# A lower bound from sets of anticommuting Pauli strings: the π electrons of the molecule CC=BF with its C1–C2 bond stretched to 2.05 Å

The molecule C₂H₄BF (SMILES CC=BF, with its heavy atoms numbered from the left), with its C1–C2 bond stretched from 1.51 to 2.05 Å. Bond lengths in Å: C2–B 1.38. We keep 4 electrons in 3 atom-centred combinations of RHF/6-31G orbitals, and freeze the other 26. They are 1 = p(C2), 2 = p(B), 3 = p(F). Only the Coulomb integrals (pp|qq) are kept, and the mean field of the others is included in h.

H = Σ h_pq E_pq + ½ Σ (pq|rs) (E_pq E_rs − δ_qr E_ps), where E_pq = a†_p↑ a_q↑ + a†_p↓ a_q↓. It is defined by these rounded integrals, in units of 5 millihartree, with h_pq = h_qp and (pq|rs) = (qp|rs) = (rs|pq). Any others are zero.
h11 = −220, h22 = −249, h33 = −417, h12 = −29, h13 = 6, h23 = −29
(11|11) = 122, (11|22) = 62, (11|33) = 38, (22|22) = 102, (22|33) = 68, (33|33) = 186

Proved bounds are rounded outwards, and the gaps between them come from the printed numbers. Means, estimates and other approximate numbers below are rounded one at a time, so a list of them can miss its exact total in the last digit, and one that shows as zero may just be small. The bounds and gains that are used to compare choices come from unrounded coefficients, so a proof with rounded ones can differ from them. Choices that are combined are tuned again together, so their gains do not simply add.

The aim is to bound the lowest energy E with two up and two down electrons from below, mainly by using which terms of H anticommute.

## Pauli strings

Give each spin orbital a qubit, and write a string as its 3 up qubits, a dot and its 3 down qubits. The Jordan–Wigner mapping turns an occupation into (1 − Z)/2, and a hop a†_p a_q + a†_q a_p into (XZ…ZX + YZ…ZY)/2, running from p to q. With fixed numbers of up and down electrons, exchanging X and Y in a half that has an even number of each, as all of ours do, leaves a string's mean unchanged, and so does exchanging the two halves, in a ground state that is even or odd under reversing all spins. So we may add up the coefficients of such equivalent strings, and later use whichever of them is convenient. Then E is the mean, in that ground state, of
−615.5 + 59 ZII·III + 68 IZI·III + 218 IIZ·III + 31 ZZI·III + 19 ZIZ·III + 30.5 ZII·ZII + 31 ZII·IZI + 19 ZII·IIZ + 34 IZZ·III + 25.5 IZI·IZI + 34 IZI·IIZ + 46.5 IIZ·IIZ − 58 XXI·III + 12 XZX·III − 58 IXX·III

Each string P has P² = 1, so 1 ± P = (1 ± P)²/2 is a square. Bounding every string by itself gives E ≥ −615.5 − 743.5 = −1359.

## A trial state

H is small enough to diagonalize numerically, so we use the ground state and its energy to choose a short trial state, allowing up to nine configurations and 36 determinants in all. For an upper bound, mix these configurations, where |↑↓2⟩ means a†_1↑ a†_2↓ a†_3↑ a†_3↓ acting on the vacuum, and so on:
φ1 = |↑↓2⟩ − |↓↑2⟩
φ2 = |202⟩
φ3 = |022⟩
φ4 = |↑2↓⟩ − |↓2↑⟩
φ5 = |2↑↓⟩ − |2↓↑⟩
The determinant |↑↓2⟩ has the energy −220 − 249 − 2·417 + 186 + 62 + 2·38 + 2·68 = −843. By the Slater–Condon rules, the lower triangle of ⟨φi|H + 843|φj⟩ is
φ1: 0
φ2: −58, 29
φ3: −58, 0, 71
φ4: 58, 0, 12, 216
φ5: −12, −58, 0, 58, 254
Take ψ = 20 φ1 + 18 φ2 + 10 φ3 − 5 φ4 + 4 φ5. Then ⟨ψ|H + 843|ψ⟩ = −64392 and ⟨ψ|ψ⟩ = 1306, so E ≤ −843 − 64392/1306 ≤ −892.30.

## Using the numbers of electrons

A term c P wastes |c| + c ⟨P⟩, which we work out, like the later slacks and sums of squares, from unrounded means. In ψ, the strings with only Z waste about 407.9, and the others waste 58.8. But the numbers of electrons are fixed, so
M↑ = 1 + ZII·III + IZI·III + IIZ·III
is zero. So we can add ½ (M B + B M) for any B, which is the product M B without the pairs of strings that anticommute. Each string in B adds its coefficient to all its products with a single Z, so it can reduce several of them at once. We can also subtract a product (1 ± P)(1 ± P′) of commuting strings, which is a square, and wastes little if one factor nearly vanishes in ψ. We let B have a constant, each single Z and each hop with a nonzero (pq|rr), and allow every product in which P and P′ are single Z, or are ZZ that share a Z. We expect good multiples to cancel the strings whose signs are wrong for ψ, and to leave large ones with the right sign, as the next step will need those. To find the multiples, we don't use ψ, but look ahead, and tune them for a high bound together with sets of anticommuting strings of any size, with a small penalty on the products. We keep those multiples throughout, though others may suit single strings or pairs better. With multiples that were tuned numerically, together with anticommuting sets, adding
M↑ (−32.25 − 3 ZII·III − 10.25 IZI·III − 23.75 IIZ·III − 21.75 III·ZII − 25.5 III·IZI − 5.25 III·IIZ)
and subtracting
(1 + ZII·III)(1 + III·ZII) + 41.25(1 + IIZ·III)(1 + III·IIZ) + 7.75(1 − ZIZ·III)(1 + ZII·ZII)
leaves the constant −734.75 and these strings.

| string | coefficient | mean in ψ |
| --- | --- | --- |
| IIZ·III | 74.25 | −0.94 |
| ZZI·III | 17.75 | −0.94 |
| ZII·IZI | −16.25 | 0.29 |
| ZII·IIZ | −0.25 | 0.21 |
| IZI·IIZ | 3.25 | −0.15 |
| XXI·III | −58 | 0.89 |
| XZX·III | 12 | −0.20 |
| IXX·III | −58 | 0.26 |

The products waste about 3.1. Now the strings with only Z waste about 20.3 and the others 58.8, and bounding each by itself gives E ≥ −734.75 − 239.75 = −974.5.

## Pairs of anticommuting strings

Two strings anticommute when the number of places at which they have different letters, neither of them I, is odd. If all the strings in A = Σ c P anticommute with each other, their cross terms cancel and A² = Σ c². So for any r ≥ √(Σ c²), r + A ≥ (r + A)²/2r ≥ 0, and the whole set costs r in place of Σ |c|. We take r to be that root, rounded up. A small term x that joins a large term z then adds only about x²/2z. So we expect a string whose mean is small to do best with a partner that is large and already has the right sign. A large string can be divided among several sets, and it is best divided in proportion to the sizes of its partners.

Searching numerically through the 16 inequivalent pairs for the best bound, and then dropping any that add little, gives these.

| set | r | slack in ψ |
| --- | --- | --- |
| −16.25 ZII·IZI − 29.9 XXI·III | 34.04 | 2.80 |
| 3.25 IZI·IIZ − 6 XXI·III | 6.83 | 1.02 |
| −22.1 XXI·III + 12 XZX·III | 25.15 | 3.13 |
| 74.25 IIZ·III − 46.8 IXX·III | 87.77 | 5.85 |
| 17.75 ZZI·III − 11.2 IXX·III | 20.99 | 1.40 |

That leaves, outside any set,
−0.25 ZII·IIZ
whose sizes add up to 0.25, with a slack of about 0.20 in ψ.
Hence E ≥ −734.75 − 34.04 − 6.83 − 25.15 − 87.77 − 20.99 − 0.25 = −909.78.

## Larger sets

The same square shows that the means of anticommuting strings obey the uncertainty relation Σ ⟨P⟩² ≤ 1. The bound above, with its best shares, would be reached if each string had the mean −c/r of its set, or ±1 outside any set. A larger set can help only if those means break the relation. Repeat the numerical search, with sets of any size. Its result includes four larger sets. The table has the three with the largest r, and for comparison four random sets, cut to their three largest strings. The last column is what each would add alone to the pairs' bound (computed, not proved).

| source | strings | means that reach the bound | their sum of squares | the same sum in ψ | gain |
| --- | --- | --- | --- | --- | --- |
| the search | IIZ·III, XZX·III, IXX·III | −0.85, −0.48, 0.53 | 1.23 | 0.99 | 4.0 |
| the search | ZII·IZI, III·XXI, III·IYY | 0.48, 0.88, 0.53 | 1.28 | 0.94 | 4.3 |
| the search | ZZI·III, XZX·III, IXX·III | −0.85, −0.48, 0.53 | 1.23 | 0.99 | 2.0 |
| random | ZII·IZI, XXI·III, XZX·III | 0.48, 0.88, −0.48 | 1.23 | 0.91 | 3.4 |
| random | ZII·IIZ, XXI·III, XZX·III | 1.00, 0.88, −0.48 | 2.00 | 0.87 | 0.2 |
| random | IZI·IIZ, XXI·III, IYY·III | −0.48, 0.88, 0.53 | 1.28 | 0.88 | 1.3 |
| random | IZI·IIZ, III·XZX, III·IXX | −0.48, −0.48, 0.53 | 0.74 | 0.13 | 0.0 |

In full, that search gives these sets.

| set | r | slack in ψ |
| --- | --- | --- |
| 74.25 IIZ·III + 9.7 XZX·III − 28.3 IXX·III | 80.06 | 1.09 |
| 17.75 ZZI·III + 2.3 XZX·III − 6.7 IXX·III | 19.12 | 0.26 |
| 3.25 IZI·IIZ − 9.7 XXI·III − 3.8 IYY·III | 10.92 | 0.83 |
| −16.25 ZII·IZI − 48.3 III·XXI − 19.2 III·IYY | 54.46 | 1.82 |

That leaves, outside any set,
−0.25 ZII·IIZ
whose sizes add up to 0.25, with a slack of about 0.20 in ψ.
Hence E ≥ −734.75 − 80.06 − 19.12 − 10.92 − 54.46 − 0.25 = −899.56.

## Result

So −899.56 ≤ E ≤ −892.30 is proved for this Hamiltonian. The window is 7.26 wide (about 36 millihartree). Diagonalizing in floating point gives E ≈ −892.55, which isn't part of the proof.

# The same method for 4 electrons in 3 orbitals of the methaniminium ion with its H3–C–N–H5 dihedral at 30°

The methaniminium ion (CH₄N⁺, SMILES C=[NH2+]), turned about its C–N bond so that the dihedral H3–C–N–H5 is 30° (from 0°). Bond lengths in Å: C–N 1.26; N–H5 1.02. We keep 4 electrons in 3 localized RHF/6-31G* orbitals, and freeze the other 12. Filled in the mean field: 1 = σ(N–H5), 2 = π(C–N). Empty: 3 = σ*(N–H5). Only the repulsion integrals that round to at least 20 millihartree in size are kept, and the mean field of the others is included in h.

H = Σ h_pq E_pq + ½ Σ (pq|rs) (E_pq E_rs − δ_qr E_ps), where E_pq = a†_p↑ a_q↑ + a†_p↓ a_q↓. It is defined by these rounded integrals, in units of 10 millihartree, with h_pq = h_qp and (pq|rs) = (qp|rs) = (rs|pq). Any others are zero.
h11 = −287, h22 = −230, h33 = −176, h12 = 1, h13 = −27
(11|11) = 78, (11|22) = 50, (11|33) = 68, (22|22) = 56, (22|33) = 45, (33|33) = 67
(12|12) = 4, (13|13) = 17, (23|23) = 2
(11|13) = 6, (22|13) = 11
(12|23) = 2

The aim is to bound the lowest energy E with two up and two down electrons from below, mainly by using which terms of H anticommute.

## Pauli strings

Give each spin orbital a qubit, and write a string as its 3 up qubits, a dot and its 3 down qubits. With fixed numbers of up and down electrons, exchanging X and Y in a half that has an even number of each, as all of ours do, leaves a string's mean unchanged, and so does exchanging the two halves, in a ground state that is even or odd under reversing all spins. So we may add up the coefficients of such equivalent strings, and later use whichever of them is convenient. Then E is the mean, in that ground state, of
−491.25 + 140.5 ZII·III + 110 IZI·III + 39 IIZ·III + 23 ZZI·III + 25.5 ZIZ·III + 19.5 ZII·ZII + 25 ZII·IZI + 34 ZII·IIZ + 21.5 IZZ·III + 14 IZI·IZI + 22.5 IZI·IIZ + 16.75 IIZ·IIZ + 2 XXI·III − 9 XIX·III − 28 XZX·III − 6 XZX·ZII − 11 XZX·IZI + 4 XXI·XXI + 4 XXI·IXX + 17 XZX·XZX + 2 IXX·IXX

Bounding every string by itself gives E ≥ −491.25 − 574.25 = −1065.5.

## A trial state

H is small enough to diagonalize numerically, so we use the ground state and its energy to choose a short trial state, allowing up to nine configurations and 36 determinants in all. For an upper bound, mix these configurations, where |220⟩ means a†_1↑ a†_1↓ a†_2↑ a†_2↓ acting on the vacuum, and so on:
φ1 = |220⟩
φ2 = |022⟩
The determinant |220⟩ has the energy −2·287 − 2·230 + 78 + 56 + 4·50 − 2·4 = −708. By the Slater–Condon rules, the lower triangle of ⟨φi|H + 708|φj⟩ is
φ1: 0
φ2: 17, 195
Take ψ = 10 φ1 − φ2. Then ⟨ψ|H + 708|ψ⟩ = −145 and ⟨ψ|ψ⟩ = 101, so E ≤ −708 − 145/101 ≤ −709.43.

## Using the numbers of electrons

A term c P wastes |c| + c ⟨P⟩, which we work out, like the later slacks and sums of squares, from unrounded means. In ψ, the strings with only Z waste about 276.4, because they can't all take their best signs at once, and the others waste 79.6. But the numbers of electrons are fixed, so
M↑ = 1 + ZII·III + IZI·III + IIZ·III
is zero. So we can add ½ (M B + B M) for any B, which is the product M B without the pairs of strings that anticommute. With multiples that were tuned numerically, together with anticommuting sets, adding
M↑ (−27.75 − 15.75 ZII·III − 7.25 IZI·III − 1.25 IIZ·III − 19.5 III·ZII − 8 III·IZI − 14.5 III·IIZ + 9 XZX·III + III·XZX)
and subtracting
6(1 + IZI·III)(1 + III·IZI) + 2.25(1 − IIZ·III)(1 − III·IIZ)
leaves the constant −551.5 and these strings.

| string | coefficient | mean in ψ |
| --- | --- | --- |
| ZII·III | 77.5 | −0.98 |
| IZI·III | 55 | −1.00 |
| ZIZ·III | 8.5 | −1.00 |
| ZII·IZI | −2.5 | 0.98 |
| IZZ·III | 13 | −0.98 |
| XXI·III | 2 | 0.00 |
| XZX·III | −18 | 0.00 |
| XZX·ZII | −5 | 0.00 |
| XZX·IZI | −10 | 0.00 |
| XZX·IIZ | 1 | 0.00 |
| XXI·XXI | 4 | 0.00 |
| XXI·IXX | 4 | 0.00 |
| XZX·XZX | 17 | −0.20 |
| IXX·IXX | 2 | 0.00 |

The products waste about 0.1. Now the strings with only Z waste about 1.8 and the others 59.6, and bounding each by itself gives E ≥ −551.5 − 219.5 = −771.

## Pairs of anticommuting strings

Searching numerically through the 64 inequivalent pairs for the best bound, and then dropping any that add little, gives these.

| set | r | slack in ψ |
| --- | --- | --- |
| 11 IZI·III + 2 XXI·III | 11.19 | 0.19 |
| 29.8 ZII·III − 16 XZX·III | 33.83 | 4.62 |
| 3.7 IZZ·III − 2 XZX·III | 4.21 | 0.58 |
| 9.3 IZZ·III − 5 XZX·ZII | 10.56 | 1.44 |
| 18.6 ZII·III − 10 XZX·IZI | 21.12 | 2.89 |
| 22 IZI·III + 4 XXI·XXI | 22.37 | 0.37 |
| 29.1 ZII·III + 15.7 XZX·XZX | 33.07 | 1.44 |
| −2.5 ZII·IZI + 1.3 XZX·XZX | 2.82 | 0.11 |
| 22 IZI·III + 4 IYY·XXI | 22.37 | 0.37 |
| 8.5 ZIZ·III + 2 IYY·IYY | 8.74 | 0.24 |

That leaves, outside any set,
XZX·IIZ
whose sizes add up to 1, with a slack of about 1.00 in ψ.
Hence E ≥ −551.5 − 11.19 − 33.83 − 4.21 − 10.56 − 21.12 − 22.37 − 33.07 − 2.82 − 22.37 − 8.74 − 1 = −722.78.

## Larger sets

Repeat the numerical search, with sets of any size. Its result includes six larger sets. The table has the three with the largest r, and for comparison four random sets, cut to their three largest strings. The last column is what each would add alone to the pairs' bound (computed, not proved).

| source | strings | means that reach the bound | their sum of squares | the same sum in ψ | gain |
| --- | --- | --- | --- | --- | --- |
| the search | ZII·III, XZX·ZII, YYI·XXI, XXI·IYY, XZX·XZX | −0.88, 0.47, −0.18, −0.18, −0.47 | 1.29 | 1.00 | 2.5 |
| the search | ZII·III, XZX·III, XXI·XXI, XXI·IYY | −0.88, 0.47, −0.18, −0.18 | 1.06 | 0.96 | 0.5 |
| the search | ZII·III, XXI·III, XZX·IZI | −0.88, −0.18, 0.47 | 1.03 | 0.96 | 0.2 |
| random | ZIZ·III, XXI·III, IYY·XXI | −0.97, −0.18, −0.18 | 1.01 | 1.00 | 0.0 |
| random | XXI·III, IZI·XZX, IYY·IYY | −0.18, 0.47, −0.23 | 0.31 | 0.00 | 0.0 |
| random | XZX·ZII, IZI·XZX, XXI·IYY | 0.47, 0.47, −0.18 | 0.48 | 0.00 | 0.0 |
| random | XZX·IZI, YYI·IXX, IYY·YYI | 0.47, −0.18, −0.18 | 0.29 | 0.00 | 0.0 |

In full, that search gives these sets.

| set | r | slack in ψ |
| --- | --- | --- |
| 19.8 ZII·III + 2 XXI·III − 10 XZX·IZI | 22.28 | 2.87 |
| 22.3 ZII·III − 11.4 XZX·III + 1.1 XXI·XXI + XXI·IYY | 25.09 | 3.23 |
| 13 IZZ·III − 6.6 XZX·III + 0.7 XXI·XXI + 0.6 XXI·IYY | 14.61 | 1.87 |
| 29.5 ZII·III − 5 XZX·ZII + 1.5 YYI·XXI + 1.3 XXI·IYY + 14.2 XZX·XZX | 33.18 | 1.45 |
| 5.9 ZII·III + XZX·IIZ + 0.3 XXI·XXI + 0.3 YYI·IYY + 2.8 XZX·YZY | 6.63 | 0.29 |
| 8.5 ZIZ·III + 0.4 XXI·XXI + 0.4 XXI·IYY + 0.4 IYY·YYI + 2 IYY·IXX | 8.76 | 0.26 |

That leaves, outside any set,
55 IZI·III − 2.5 ZII·IZI
whose sizes add up to 57.5, with a slack of about 0.05 in ψ.
Hence E ≥ −551.5 − 22.28 − 25.09 − 14.61 − 33.18 − 6.63 − 8.76 − 57.5 = −719.55.

## Result

So −719.55 ≤ E ≤ −709.43 is proved for this Hamiltonian. The window is 10.12 wide (about 101 millihartree). Diagonalizing in floating point gives E ≈ −709.49, which isn't part of the proof.

# The same method for one N–H σ bond and one lone pair of the methaniminium ion with its H3–C–N–H5 dihedral at 88°

The methaniminium ion (CH₄N⁺, SMILES C=[NH2+]), turned about its C–N bond so that the dihedral H3–C–N–H5 is 88° (from 0°). Bond lengths in Å: N–H5 1.02. We keep 4 electrons in 3 localized RHF/6-31G* orbitals, and freeze the other 12. Filled in the mean field: 1 = σ(N–H5), 2 = p(N). Empty: 3 = σ*(N–H5). Only the repulsion integrals that round to at least 20 millihartree in size are kept, and the mean field of the others is included in h.

H = Σ h_pq E_pq + ½ Σ (pq|rs) (E_pq E_rs − δ_qr E_ps), where E_pq = a†_p↑ a_q↑ + a†_p↓ a_q↓. It is defined by these rounded integrals, in units of 10 millihartree, with h_pq = h_qp and (pq|rs) = (qp|rs) = (rs|pq). Any others are zero.
h11 = −288, h22 = −240, h33 = −180, h13 = −29
(11|11) = 74, (11|22) = 55, (11|33) = 66, (22|22) = 64, (22|33) = 49, (33|33) = 67
(12|12) = 5, (13|13) = 16, (23|23) = 2
(11|13) = 6, (22|13) = 13
(12|23) = 3

The aim is to bound the lowest energy E with two up and two down electrons from below, mainly by using which terms of H anticommute.

## Pauli strings

Give each spin orbital a qubit, and write a string as its 3 up qubits, a dot and its 3 down qubits. With fixed numbers of up and down electrons, exchanging X and Y in a half that has an even number of each, as all of ours do, leaves a string's mean unchanged, and so does exchanging the two halves, in a ground state that is even or odd under reversing all spins. So we may add up the coefficients of such equivalent strings, and later use whichever of them is convenient. Then E is the mean, in that ground state, of
−498.25 + 140.5 ZII·III + 107.5 IZI·III + 40.5 IIZ·III + 25 ZZI·III + 25 ZIZ·III + 18.5 ZII·ZII + 27.5 ZII·IZI + 33 ZII·IIZ + 23.5 IZZ·III + 16 IZI·IZI + 24.5 IZI·IIZ + 16.75 IIZ·IIZ − 10 XIX·III − 29 XZX·III − 6 XZX·ZII − 13 XZX·IZI + 5 XXI·XXI + 6 XXI·IXX + 16 XZX·XZX + 2 IXX·IXX

Bounding every string by itself gives E ≥ −498.25 − 585.25 = −1083.5.

## A trial state

H is small enough to diagonalize numerically, so we use the ground state and its energy to choose a short trial state, allowing up to nine configurations and 36 determinants in all. For an upper bound, mix these configurations, where |220⟩ means a†_1↑ a†_1↓ a†_2↑ a†_2↓ acting on the vacuum, and so on:
φ1 = |220⟩
φ2 = |022⟩
The determinant |220⟩ has the energy −2·288 − 2·240 + 74 + 64 + 4·55 − 2·5 = −708. By the Slater–Condon rules, the lower triangle of ⟨φi|H + 708|φj⟩ is
φ1: 0
φ2: 16, 191
Take ψ = 50 φ1 − 4 φ2. Then ⟨ψ|H + 708|ψ⟩ = −3344 and ⟨ψ|ψ⟩ = 2516, so E ≤ −708 − 3344/2516 ≤ −709.32.

## Using the numbers of electrons

A term c P wastes |c| + c ⟨P⟩, which we work out, like the later slacks and sums of squares, from unrounded means. In ψ, the strings with only Z waste about 289.7, because they can't all take their best signs at once, and the others waste 84.5. But the numbers of electrons are fixed, so
M↑ = 1 + ZII·III + IZI·III + IIZ·III
is zero. So we can add ½ (M B + B M) for any B, which is the product M B without the pairs of strings that anticommute. With multiples that were tuned numerically, together with anticommuting sets, adding
M↑ (−29.5 − 15.25 ZII·III − 9.75 IZI·III − IIZ·III − 18.5 III·ZII − 10 III·IZI − 14.5 III·IIZ + 10 XZX·III + 1.75 III·XZX)
and subtracting
6(1 + IZI·III)(1 + III·IZI) + 2.25(1 − IIZ·III)(1 − III·IIZ)
leaves the constant −562 and these strings.

| string | coefficient | mean in ψ |
| --- | --- | --- |
| ZII·III | 77.25 | −0.99 |
| IZI·III | 46.25 | −1.00 |
| ZIZ·III | 8.75 | −1.00 |
| ZII·IZI | −1 | 0.99 |
| IZZ·III | 12.75 | −0.99 |
| XZX·III | −17.25 | 0.00 |
| XZX·ZII | −4.25 | 0.00 |
| XZX·IZI | −11.25 | 0.00 |
| XZX·IIZ | 1.75 | 0.00 |
| XXI·XXI | 5 | 0.00 |
| XXI·IXX | 6 | 0.00 |
| XZX·XZX | 16 | −0.16 |
| IXX·IXX | 2 | 0.00 |

The products waste about 0.1. Now the strings with only Z waste about 1.2 and the others 61.0, and bounding each by itself gives E ≥ −562 − 209.5 = −771.5.

## Pairs of anticommuting strings

Searching numerically through the 52 inequivalent pairs for the best bound, and then dropping any that add little, gives these.

| set | r | slack in ψ |
| --- | --- | --- |
| 30.75 ZII·III − 17.25 XZX·III | 35.26 | 4.90 |
| 7.6 ZII·III − 4.25 XZX·ZII | 8.71 | 1.21 |
| 20 ZII·III − 11.25 XZX·IZI | 22.95 | 3.20 |
| 3.1 ZII·III + 1.75 XZX·IIZ | 3.56 | 0.50 |
| 21 IZI·III + 5 XXI·XXI | 21.59 | 0.59 |
| 25.25 IZI·III + 6 XXI·IYY | 25.96 | 0.71 |
| 15.8 ZII·III + 8.8 XZX·XZX | 18.09 | 1.09 |
| 12.75 IZZ·III + 7.2 XZX·XZX | 14.65 | 0.92 |
| 8.75 ZIZ·III + 2 IYY·IXX | 8.98 | 0.23 |

That leaves, outside any set,
−ZII·IZI
whose sizes add up to 1, with a slack of about 0.01 in ψ.
Hence E ≥ −562 − 35.26 − 8.71 − 22.95 − 3.56 − 21.59 − 25.96 − 18.09 − 14.65 − 8.98 − 1 = −722.75.

## Larger sets

Repeat the numerical search, with sets of any size. Its result includes six larger sets. The table has the three with the largest r, and for comparison four random sets, cut to their three largest strings. The last column is what each would add alone to the pairs' bound (computed, not proved).

| source | strings | means that reach the bound | their sum of squares | the same sum in ψ | gain |
| --- | --- | --- | --- | --- | --- |
| the search | ZII·III, XZX·III, XXI·XXI, XXI·IYY | −0.87, 0.49, −0.23, −0.23 | 1.11 | 0.97 | 0.8 |
| the search | ZII·III, XZX·ZII, YYI·XXI, XXI·IYY, XZX·XZX | −0.87, 0.49, −0.23, −0.23, −0.49 | 1.35 | 1.00 | 2.2 |
| the search | IZZ·III, XZX·IZI, YYI·XXI, YYI·IYY | −0.87, 0.49, −0.23, −0.23 | 1.11 | 0.97 | 0.5 |
| random | ZII·III, XZX·IZI, YYI·IYY | −0.87, 0.49, −0.23 | 1.05 | 0.97 | 0.4 |
| random | IZZ·III, XZX·III, XXI·IYY | −0.87, 0.49, −0.23 | 1.05 | 0.97 | 0.3 |
| random | XZX·III, ZII·XZX, XXI·YYI | 0.49, 0.49, −0.23 | 0.53 | 0.00 | 0.0 |
| random | XZX·IZI, IYY·XXI, IYY·IYY | 0.49, −0.23, −0.22 | 0.34 | 0.00 | 0.0 |

In full, that search gives these sets.

| set | r | slack in ψ |
| --- | --- | --- |
| 34.05 ZII·III − 17.25 XZX·III + 1.7 XXI·XXI + 1.8 XXI·IYY | 38.26 | 4.64 |
| 9.5 ZII·III − 4.8 XZX·IZI + 0.5 YYI·XXI + 0.5 YYI·IYY | 10.67 | 1.29 |
| 12.75 IZZ·III − 6.45 XZX·IZI + 0.7 YYI·XXI + 0.7 YYI·IYY | 14.33 | 1.74 |
| 23.9 ZII·III − 4.25 XZX·ZII + 1.2 YYI·XXI + 1.4 XXI·IYY + 11.3 XZX·XZX | 26.84 | 1.45 |
| 9.8 ZII·III + 1.75 XZX·IIZ + 0.5 XXI·XXI + 0.6 YYI·IYY + 4.7 XZX·YZY | 11.04 | 0.62 |
| 8.75 ZIZ·III + 0.4 XXI·XXI + 0.5 XXI·IYY + 0.5 IYY·YYI + 2 IYY·IXX | 9.02 | 0.27 |

That leaves, outside any set,
46.25 IZI·III − ZII·IZI
whose sizes add up to 47.25, with a slack of about 0.01 in ψ.
Hence E ≥ −562 − 38.26 − 10.67 − 14.33 − 26.84 − 11.04 − 9.02 − 47.25 = −719.41.

## Result

So −719.41 ≤ E ≤ −709.32 is proved for this Hamiltonian. The window is 10.09 wide (about 101 millihartree). Diagonalizing in floating point gives E ≈ −709.35, which isn't part of the proof.

# The same method for 6 electrons in 4 orbitals of selenium dioxide with its O1–Se–O3 angle at 85°

Selenium dioxide (O₂Se, SMILES O=[Se]=O, with its heavy atoms numbered from the left), with its O1–Se–O3 angle set to 85°. It lies in the yz plane. Bond lengths in Å: O1–Se, Se–O3 1.57. We keep 6 electrons in 4 atom-centred combinations of RHF/def2-SVP orbitals, and freeze the other 44. They are 1 = p(O1), 2 = px(O1), 3 = px(Se), 4 = px(O3). Only the Coulomb integrals (pp|qq) and the larger exchange integrals (pq|pq) are kept, and the mean field of the others is included in h.

H = Σ h_pq E_pq + ½ Σ (pq|rs) (E_pq E_rs − δ_qr E_ps), where E_pq = a†_p↑ a_q↑ + a†_p↓ a_q↓. It is defined by these rounded integrals, in units of 5 millihartree, with h_pq = h_qp and (pq|rs) = (qp|rs) = (rs|pq). Any others are zero.
h11 = −593, h22 = −590, h33 = −395, h44 = −427, h23 = −22, h34 = −22
(11|11) = 149, (11|22) = 136, (11|33) = 59, (11|44) = 51, (22|22) = 153, (22|33) = 60, (22|44) = 49, (33|33) = 90, (33|44) = 60, (44|44) = 153
(12|12) = 7

The aim is to bound the lowest energy E with three up and three down electrons from below, mainly by using which terms of H anticommute.

## Pauli strings

Give each spin orbital a qubit, and write a string as its 4 up qubits, a dot and its 4 down qubits. With fixed numbers of up and down electrons, exchanging X and Y in a half that has an even number of each, as all of ours do, leaves a string's mean unchanged, and so does exchanging the two halves, in a ground state that is even or odd under reversing all spins. So we may add up the coefficients of such equivalent strings, and later use whichever of them is convenient. Then E is the mean, in that ground state, of
−1457.25 + 276 ZIII·IIII + 272 IZII·IIII + 171 IIZI·IIII + 190.5 IIIZ·IIII + 64.5 ZZII·IIII + 29.5 ZIZI·IIII + 25.5 ZIIZ·IIII + 37.25 ZIII·ZIII + 68 ZIII·IZII + 29.5 ZIII·IIZI + 25.5 ZIII·IIIZ + 30 IZZI·IIII + 24.5 IZIZ·IIII + 38.25 IZII·IZII + 30 IZII·IIZI + 24.5 IZII·IIIZ + 30 IIZZ·IIII + 22.5 IIZI·IIZI + 30 IIZI·IIIZ + 38.25 IIIZ·IIIZ − 44 IXXI·IIII − 44 IIXX·IIII + 7 XXII·XXII

Bounding every string by itself gives E ≥ −1457.25 − 1552.25 = −3009.5.

## A trial state

H is small enough to diagonalize numerically, so we use the ground state and its energy to choose a short trial state, allowing up to nine configurations and 36 determinants in all. For an upper bound, mix these configurations, where |2↑↓2⟩ means a†_1↑ a†_1↓ a†_2↑ a†_3↓ a†_4↑ a†_4↓ acting on the vacuum, and so on:
φ1 = |2↑↓2⟩ − |2↓↑2⟩
φ2 = |2↑2↓⟩ − |2↓2↑⟩
φ3 = |2202⟩
φ4 = |22↑↓⟩ − |22↓↑⟩
φ5 = |2022⟩
φ6 = |2220⟩
The determinant |2↑↓2⟩ has the energy −2·593 − 590 − 395 − 2·427 + 149 + 153 + 2·136 + 2·59 + 4·51 + 60 + 2·49 + 2·60 − 7 = −1858. By the Slater–Condon rules, the lower triangle of ⟨φi|H + 1858|φj⟩ is
φ1: 0
φ2: 44, −8
φ3: −44, 0, 23
φ4: 0, 44, −44, 0
φ5: −44, 0, 0, 0, 100
φ6: 0, 0, 0, −44, 0, 100
Take ψ = 17 φ1 − 16 φ2 + 20 φ3 + 17 φ4 + 5 φ5 + 5 φ6. Then ⟨ψ|H + 1858|ψ⟩ = −110520 and ⟨ψ|ψ⟩ = 2118, so E ≤ −1858 − 110520/2118 ≤ −1910.18.

## Using the numbers of electrons

A term c P wastes |c| + c ⟨P⟩, which we work out, like the later slacks and sums of squares, from unrounded means. In ψ, the strings with only Z waste about 1062.2, and the others waste 37.1. But the numbers of electrons are fixed, so
M↑ = 2 + ZIII·IIII + IZII·IIII + IIZI·IIII + IIIZ·IIII
is zero. So we can add ½ (M B + B M) for any B, which is the product M B without the pairs of strings that anticommute. With multiples that were tuned numerically, together with anticommuting sets, adding
M↑ (−128.5 − 32.5 ZIII·IIII − 32 IZII·IIII + 3 IIZI·IIII + 7.5 IIIZ·IIII − 33.5 IIII·ZIII − 34.5 IIII·IZII − 18.75 IIII·IIZI − 11.25 IIII·IIIZ)
and subtracting
0.75(1 + ZIII·IIII)(1 + IIIZ·IIII) + 3.75(1 + ZIII·IIII)(1 + IIII·ZIII) + 0.75(1 + IZII·IIII)(1 + IIZI·IIII) + 3.75(1 + IZII·IIII)(1 + IIII·IZII) + 27(1 + IIIZ·IIII)(1 + IIII·IIIZ) + 19.25(1 − ZIII·IIZI)(1 − ZIII·IIIZ) + 21.25(1 − IZII·IIZI)(1 − IZII·IIIZ)
leaves the constant −1844.75 and these strings.

| string | coefficient | mean in ψ |
| --- | --- | --- |
| ZIII·IIII | 7.25 | −1.00 |
| IZII·IIII | 2.25 | −0.46 |
| IIZI·IIII | 10.25 | −0.08 |
| IIIZ·IIII | −0.25 | −0.46 |
| ZIIZ·IIII | −0.25 | 0.46 |
| ZIII·IIZI | −3.5 | 0.08 |
| IZZI·IIII | 0.25 | −0.46 |
| IZII·IIZI | −2 | 0.08 |
| IIZI·IIZI | 3.75 | −0.09 |
| IXXI·IIII | −44 | 0.66 |
| IIXX·IIII | −44 | 0.66 |
| XXII·XXII | 7 | 0.00 |

The products waste about 2.5. Now the strings with only Z waste about 19.8 and the others 37.1, and bounding each by itself gives E ≥ −1844.75 − 124.75 = −1969.5.

## Pairs of anticommuting strings

Searching numerically through the 20 inequivalent pairs for the best bound, and then dropping any that add little, gives these.

| set | r | slack in ψ |
| --- | --- | --- |
| 2.25 IZII·IIII − 2.1 IXXI·IIII | 3.08 | 0.66 |
| 10.25 IIZI·IIII − 9.7 IXXI·IIII | 14.12 | 6.95 |
| 3.75 IIZI·IIZI − 4 IIYY·IIII | 5.49 | 2.51 |
| −32.2 IXXI·IIII − 34.2 IIYY·IIII | 46.98 | 3.28 |
| −3.5 ZIII·IIZI − 3.7 IIII·IIYY | 5.1 | 2.40 |
| −2 IZII·IIZI − 2.1 IIII·IIYY | 2.9 | 1.35 |
| 7.25 ZIII·IIII + 7 XXII·XXII | 10.08 | 2.83 |

That leaves, outside any set,
−0.25 IIIZ·IIII − 0.25 ZIIZ·IIII + 0.25 IZZI·IIII
whose sizes add up to 0.75, with a slack of about 0.63 in ψ.
Hence E ≥ −1844.75 − 3.08 − 14.12 − 5.49 − 46.98 − 5.1 − 2.9 − 10.08 − 0.75 = −1933.25.

## Larger sets

Repeat the numerical search, with sets of any size. Its result includes five larger sets. The table has the three with the largest r, and for comparison four random sets, cut to their three largest strings. The last column is what each would add alone to the pairs' bound (computed, not proved).

| source | strings | means that reach the bound | their sum of squares | the same sum in ψ | gain |
| --- | --- | --- | --- | --- | --- |
| the search | IIZI·IIII, IXXI·IIII, IIYY·IIII | −0.73, 0.69, 0.73 | 1.53 | 0.87 | 6.2 |
| the search | IIZI·IIZI, IXXI·IIII, IIYY·IIII | −0.69, 0.69, 0.73 | 1.47 | 0.87 | 2.4 |
| the search | ZIII·IIZI, IIII·IXXI, IIII·IIYY | 0.69, 0.69, 0.73 | 1.47 | 0.87 | 2.2 |
| random | IZII·IIII, IXXI·IIII, YYII·XXII | −0.73, 0.69, −0.69 | 1.48 | 0.65 | 0.7 |
| random | ZIII·IIZI, IIII·IXXI, XXII·YYII | 0.69, 0.69, −0.69 | 1.42 | 0.44 | 0.6 |
| random | IZII·IIZI, IXXI·IIII, YYII·XXII | 0.69, 0.69, −0.69 | 1.42 | 0.44 | 0.5 |
| random | IZII·IIZI, IIII·IXXI, IIII·IIYY | 0.69, 0.69, 0.73 | 1.47 | 0.87 | 1.3 |

In full, that search gives these sets.

| set | r | slack in ψ |
| --- | --- | --- |
| 10.25 IIZI·IIII − 21.7 IXXI·IIII − 23.1 IIYY·IIII | 33.32 | 3.05 |
| 3.75 IIZI·IIZI − 7.9 IXXI·IIII − 8.5 IIYY·IIII | 12.2 | 1.06 |
| −3.5 ZIII·IIZI − 7.4 IIII·IXXI − 7.9 IIII·IIYY | 11.38 | 1.04 |
| −2 IZII·IIZI − 4.2 IIII·IXXI − 4.5 IIII·IIYY | 6.48 | 0.59 |
| 7.25 ZIII·IIII + 4.7 XXII·XXII | 8.65 | 1.40 |
| 2.25 IZII·IIII − 2.8 IXXI·IIII + 2.3 YYII·XXII | 4.27 | 1.39 |

That leaves, outside any set,
−0.25 IIIZ·IIII − 0.25 ZIIZ·IIII + 0.25 IZZI·IIII
whose sizes add up to 0.75, with a slack of about 0.63 in ψ.
Hence E ≥ −1844.75 − 33.32 − 12.2 − 11.38 − 6.48 − 8.65 − 4.27 − 0.75 = −1921.8.

## Result

So −1921.80 ≤ E ≤ −1910.18 is proved for this Hamiltonian. The window is 11.62 wide (about 58 millihartree). Diagonalizing in floating point gives E ≈ −1910.20, which isn't part of the proof.